Weighted clusters for the compass–Γ model on the square lattice, K = −1, Γ = 0.5

Spins 1/2 with Pauli matrices σ = (X, Y, Z) sit on the infinite square lattice. Its 2D cell has one site (A), and A(1,0) is A shifted by (1,0) cells. Each cell's two bonds are equivalent, with K = −1: x-bond A–A(1,0); y-bond A–A(0,1).
H = Σ K σᵞᵢσᵞⱼ + Γ Σ (σᵅᵢσᵝⱼ + σᵝᵢσᵅⱼ) counts each bond once, with Γ = 0.5. Here γ is the bond's own axis, and α and β are the other two. Bound the ground-state energy per site, e.

Bounds are rounded outwards (lower ones down, upper ones up). Gaps and percentages come from the printed numbers.

Let k be the mean of ⟨σᵞσᵞ⟩ over the bonds and g that of ⟨σᵅσᵝ + σᵝσᵅ⟩ over the bonds. Then e = −2k + g. A symmetry that permutes the bonds' axes permutes X, Y and Z with them, by a rotation that includes time reversal if the permutation is odd. One bond is diagonal in Bell states, with levels 1, 1, −2, 0. Term by term, e ≥ −2 × 2 = −4.0000.

Any state bounds e from above. These repeat a unit along the given cell vectors, perhaps with commuting or disjoint gates on top, so that interval arithmetic can evaluate them on the infinite lattice.
optimized unit | repeated by | e ≤
one unentangled spin | (1,0) (0,1) | −1.3660
one spin with 2 commuting gates exp(−iθSᶻSᶻ), one a bond, in local axes | (1,0) (0,1) | −1.6301
one 16-site cluster | (4,0) (0,4) | −1.6565
one 16-site cluster joined by three 4-site gates | (4,0) (0,4) | −1.7440

For Anderson's cluster bound, spread one cell's total couplings, −2 for k and 1 for g, over the matching terms in a cluster, to make an operator W. Averaged over its symmetry copies, ⟨W⟩ = e in the ground state, so e ≥ λ for its lowest eigenvalue λ. The weights can be tuned, and other terms added with weights that cancel over equivalent places, since neither changes that average. These are five of 23 clusters tried with tuned weights, each the best trade-off of bound and simplicity in its size range, except IV, picked as a weaker contrast:
I, A with its four neighbours: A, A(1,0), A(−1,0), A(0,1), A(0,−1)
II, A with its four neighbours and two further sites: A, A(−1,0), A(1,0), A(0,1), A(0,−1), A(−1,1), A(−1,−1)
III, a bond with its six neighbours: A, A(1,0), A(−1,0), A(2,0), A(0,1), A(0,−1), A(1,1), A(1,−1)
IV, a bond with two of its six neighbours and four further sites: A, A(1,0), A(−1,0), A(2,0), A(−2,0), A(3,0), A(−3,0), A(4,0)
V, A with its four neighbours and six further sites: A, A(−1,0), A(1,0), A(0,1), A(0,−1), A(−1,1), A(−1,−1), A(1,1), A(1,−1), A(0,2), A(0,−2)

The table has certified lower bounds on e, with the number of free weights in brackets. The gap is from a row's best bound to the best trial state's energy, relative to that energy's magnitude, 1.7440.
cluster | sites | bonds | equal weights | tuned weights | added pair terms | added four-site terms | gap | seconds
I | 5 | 4 | −2.1115 | none free | −1.9415 (5) | none free | 11% | 0.1
II | 7 | 8 | −2.1181 | −1.9719 (8) | −1.8860 (93) | not run | 8.1% | 4
III | 8 | 9 | −2.1437 | −1.9496 (6) | −1.8784 (59) | not run | 7.7% | 13
IV | 8 | 7 | −2.6351 | −2.5198 (6) | −2.5198 (93) | not run | 44% | 6
V | 11 | 14 | −1.9613 | −1.8772 (8) | not run | not run | 7.6% | 4
On V, tuned weights close 39% of the gap from −1.9613. The 7 sites of II beat the 8 of IV by 0.6338.

Number the sites of V from 1 to 11. Each row's terms share its weight evenly.
for | terms | equal weight | mean in a ground state of that W | tuned weight
k | 1–2, 1–3 | −2/7 | 0.412 | −0.5
k | 1–4, 1–5 | −2/7 | 0.455 | −0.57
k | 2–6, 2–7, 3–8, 3–9 | −4/7 | 0.600 | −0.31
k | 4–6, 4–8, 5–7, 5–9 | −4/7 | 0.478 | −0.45
k | 4–10, 5–11 | −2/7 | 0.664 | −0.17
g | 1–2, 1–3 | 1/7 | −0.779 | 0.23
g | 1–4, 1–5 | 1/7 | −0.612 | 0.32
g | 2–6, 2–7, 3–8, 3–9 | 2/7 | −1.099 | 0.12
g | 4–6, 4–8, 5–7, 5–9 | 2/7 | −0.845 | 0.23
g | 4–10, 5–11 | 1/7 | −1.077 | 0.1
Equal weights let k be 0.412 on 1–2 but 0.664 on the equivalent 4–10. Tuning gives these two terms the weights −0.25 and −0.085, and both means become 0.500 in a mixture of the tuned W's lowest states. With these rounded weights, interval Cholesky factorization proves W ≥ −1.8773, so e ≥ −1.8773. The table's −1.8772 comes from a separate certificate, with the weights tuned to seven decimals.

The best lower bound is the table's entry for V with tuned weights, whose certificate isn't printed. So −1.8772 ≤ e ≤ −1.7440, which is 0.3780 to 0.5112 below the unentangled state's −1.3660. Diagonalizing 16 sites with periods (4,0) (0,4) gives an uncertified −1.7784.
uncertified mean | optimum of cluster V | best trial state | difference × coefficient in e
k | 0.5000 | 0.4592 | 0.0816
g | −0.8771 | −0.8258 | 0.0513
The last column adds up to 0.1329, which differs from cluster V's gap of 0.1332 owing to rounding.

Retuning cluster III, without added terms, at other values of Γ gives these bounds, beside its uncertified means:
Γ | e ≥ | k | g
−0.1 | −1.3209 | 0.61 | 0.48
0.1 | −1.3209 | 0.61 | −0.47
0.3 | −1.5971 | 0.55 | −0.83
0.7 | −2.3233 | 0.50 | −0.95
0.9 | −2.7052 | 0.49 | −0.96
1.3 | −3.4806 | 0.47 | −0.98
Used as a trial state at another Γ, the original ground state has energy e + (2g)(Γ − 0.5), which can't be below that row's bound. Since e ≤ −1.7440, Γ = 1.3 gives g ≥ (−3.4806 + 1.7440)/1.6 ≥ −1.086 and Γ = 0.1 gives g ≤ (−1.3209 + 1.7440)/(−0.8) ≤ −0.528.